Ground state of 8 particles with the Yukawa repulsion exp(−3r)/r in a 2D harmonic trap

8 identical classical particles move in 2 dimensions, each with the energy U = ρ²/2 at distance ρ from the centre. Each of the 28 pairs adds v = exp(−3r)/r, with r the straight-line distance. Enclose the lowest energy E₀ over all configurations.

Bounds, including the cost of any other n, are rounded outwards (lower ones down, upper ones up). Gaps come from the printed bounds.

The tangent in r² at r = 1.1 gives v ≥ 0.10561 − 0.059579r² (rounded outwards). As Σ_pairs r² ≤ 8 Σρ², each particle is left with U − 0.476632ρ² ≥ 0, and E₀ ≥ 2.95. A regular 8-gon at ρ = 0.87 has the distances 0.666, 1.23, 1.608, 1.74. Unrounded, they give v = 0.20373, 0.020274, 0.0050048, 0.0031077, with U = 0.37845, so E₀ ≤ 4.873.

The best of 600 numerical descents (7 mirror lines), with its particles grouped by ρ, and with distances and energies from the unrounded positions:
particles | ρ | azimuths φ (°) | nearest r | ΣU | Σv within
1 | 0 | – | 0.889 | 0 | 0
7 | 0.889 | 0 51 103 154 206 257 309 | 0.771 | 2.76326 | 0.99867
Pairs between rows add 0.54797. The total, verified and rounded up, gives E₀ ≤ 4.30990.

Let K(x, x′) = Σ_m K_m(ρ, ρ′) cos m(φ − φ′). If each K_m is a positive semidefinite form in a few functions of ρ, then Σ_ij K, with i = j included, is a sum of squares. Subtracting it and sharing the one-body terms among the pairs gives E₀ ≥ 28 min [v − 2K(x, x′) + W(x) + W(x′)] with W = [U − K(x, x)]/7. With functions adapted to the trial configuration above, a semidefinite program picks K at sampled positions, and the minimum is then bounded rigorously on small cells, and far out by the growth of U. Its dual, the relaxed optimum, is a pair distribution that no configuration need have. The table gives its (uncertified) particle count and mean ρ in zones cut midway between the rows above. Gaps are relative to 8a|v′(a)| = 3.40, with a = 0.771 the median nearest distance.
functions for m = 0, 1, … | relaxed optimum | lower bound | gap | seconds
2 1 1 | 1.3 at 0.06, 6.7 at 0.78 | 3.382 | 27% | 7.2
3 2 1 1 | 0.02 at 0.18, 7.98 at 0.75 | 3.907 | 12% | 7.2
4 3 2 2 1 1 1 | 1.04 at 0.09, 6.96 at 0.88 | 4.2599 | 1.5% | 9.0
6 4 3 3 3 2 2 1 1 1 | 1 at ≈0, 7 at 0.89 | 4.30916 | 0.022% | 11

A harmonic costs nothing on a thin ring where its own sum vanishes. On the trial's largest row, the unrounded angles give Σ_ij cos m(φ − φ′) = 0, 0, 0, 0, 0, 0, 49, 0, 0 for m = 1 to 9. Most of the best kernel's gap of 0.00074 is lost in passing from sampled positions to whole cells.

The number n of particles with ρ < 0.4375 is 1 in the trial and 1 in the best kernel's relaxed optimum. Once n is fixed, pairs with two, one or no particles there can have separate minima. For n = 1 a new kernel gives 7 × 0.15325874 + 21 × 0.15412172 ≥ 4.30936. One more kernel is made for n = 0 and one for n = 2 to 8 together (31 s in all), and each n takes the best bound from any kernel, the earlier ones included:
n | E, at least
0 | 4.39682
1 | 4.30936
2 | 4.34653
3 | 4.41101
4 to 8 | 4.47654
Every ground state thus has n = 1, and any other n costs at least 0.036 more. In all, 4.30936 ≤ E₀ ≤ 4.30990, a gap of 0.016% against the tangent's 40%.